The vorticity at which a superconducting disc nucleates in a uniform field

The linearized Ginzburg–Landau operator H = (−i∇ − A)² acts on the continuum disc r < 1, with ∂ψ/∂r = 0 at r = 1. The field is B = 6, so A_φ = 3r. Which angular factor e^(imφ) has the lowest level E, and what is E?

Bounds are rounded outwards (lower ones down, upper ones up). Gaps come from the printed numbers.

The enclosed flux is Φ = 3r² quanta, and sector m has the potential (m − Φ)²/r². Since 0 ≤ Φ ≤ 3, any m < 0 or m > 3 has a higher potential everywhere than the nearer of those two, and can't be lowest. Put x = r² and write the radial function as r^|m| f(x). For f > 0 obeying the boundary conditions, a sector's lowest level lies within the range of Hf/f (Barta). When its numerator and denominator are expanded in x^j(1 − x)^(n − j), with n the larger degree, Hf/f is a weighted mean of the ratios of their coefficients. Numerical solutions suggest separating the sectors at 3.1.

m = 1: Hf = −4x f″ − 8f′ − (6 − 9x)f, with f′(1) = −½f(1).
  f = 27 − 28x + 18x² − 6x³ + x⁴, f′ = −28 + 36x − 18x² + 4x³,
  Hf/f = (62 − 21x − 72x² + 118x³ − 60x⁴ + 9x⁵)/(27 − 28x + 18x² − 6x³ + x⁴).
The ratios are 62/27 ≈ 2.30, 289/107 ≈ 2.70, 464/176 ≈ 2.64, 396/150 ≈ 2.64, 186/66 ≈ 2.82, 36/12 ≈ 3.00, all below 3.1.

m = 0: Hf = −4x f″ − 4f′ + 9x f, with f′(1) = 0.
  f = 5 − 4x + 2x², f′ = −4 + 4x,
  Hf/f = (16 + 13x − 36x² + 18x³)/(5 − 4x + 2x²).
The ratios are 16/5 ≈ 3.20, 61/11 ≈ 5.55, 38/9 ≈ 4.22, 11/3 ≈ 3.67, all above 3.1.

m = 2: Hf = −4x f″ − 12f′ − (12 − 9x)f, with f′(1) = −f(1).
  f = 48 − 61x + 41x² − 16x³ + 3x⁴, f′ = −61 + 82x − 48x² + 12x³,
  Hf/f = (156 − 148x − 81x² + 273x³ − 180x⁴ + 27x⁵)/(48 − 61x + 41x² − 16x³ + 3x⁴).
The ratios are 156/48 ≈ 3.25, 632/179 ≈ 3.53, 887/277 ≈ 3.20, 702/221 ≈ 3.18, 311/90 ≈ 3.46, 47/15 ≈ 3.13, all above 3.1.

m = 3: Hf = −4x f″ − 16f′ − (18 − 9x)f, with f′(1) = −(3/2)f(1).
  f = 8 − 11x + 7x² − 2x³, f′ = −11 + 14x − 6x²,
  Hf/f = (32 − 10x − 81x² + 99x³ − 18x⁴)/(8 − 11x + 7x² − 2x³).
The ratios are 32/8 ≈ 4.00, 118/21 ≈ 5.62, 81/22 ≈ 3.68, 35/11 ≈ 3.18, 22/2 ≈ 11.00, all above 3.1.

So the ground state has m = 1. Polynomials fitted to flatten Hf/f about the numerical energies, checked exactly, for it and for m = 2, which lies about 0.573 higher:
degree | E ≥ | E ≤ | m = 2 level ≥ | ≤ | E's gap/splitting | seconds
3 | 2.46 | 2.91 | 2.89 | 3.63 | 0.79 | 0.01
4 | 2.684 | 2.730 | 3.241 | 3.319 | 0.080 | 0.01
6 | 2.70786 | 2.70814 | 3.28067 | 3.28112 | 4.9e-4 | 0.02
8 | 2.70800208 | 2.70800290 | 3.2808931 | 3.2808945 | 1.4e-6 | 0.03

The candidate sectors' lowest levels are about 4.055 (m = 0), 2.708 (m = 1), 3.281 (m = 2) and 6.000 (m = 3). The commutator bound H ≥ B would claim 6, which is false here: it omits a boundary term.

The lowest sector as B is scaled:
factor | m | lower | upper
0.3 | 0 | 0.4015 | 0.4016
0.55 | 0 | 1.3218 | 1.3219
0.85 | 1 | 2.1726 | 2.1727
1 | 1 | 2.7080 | 2.7081
1.1 | 1 | 3.1720 | 3.1721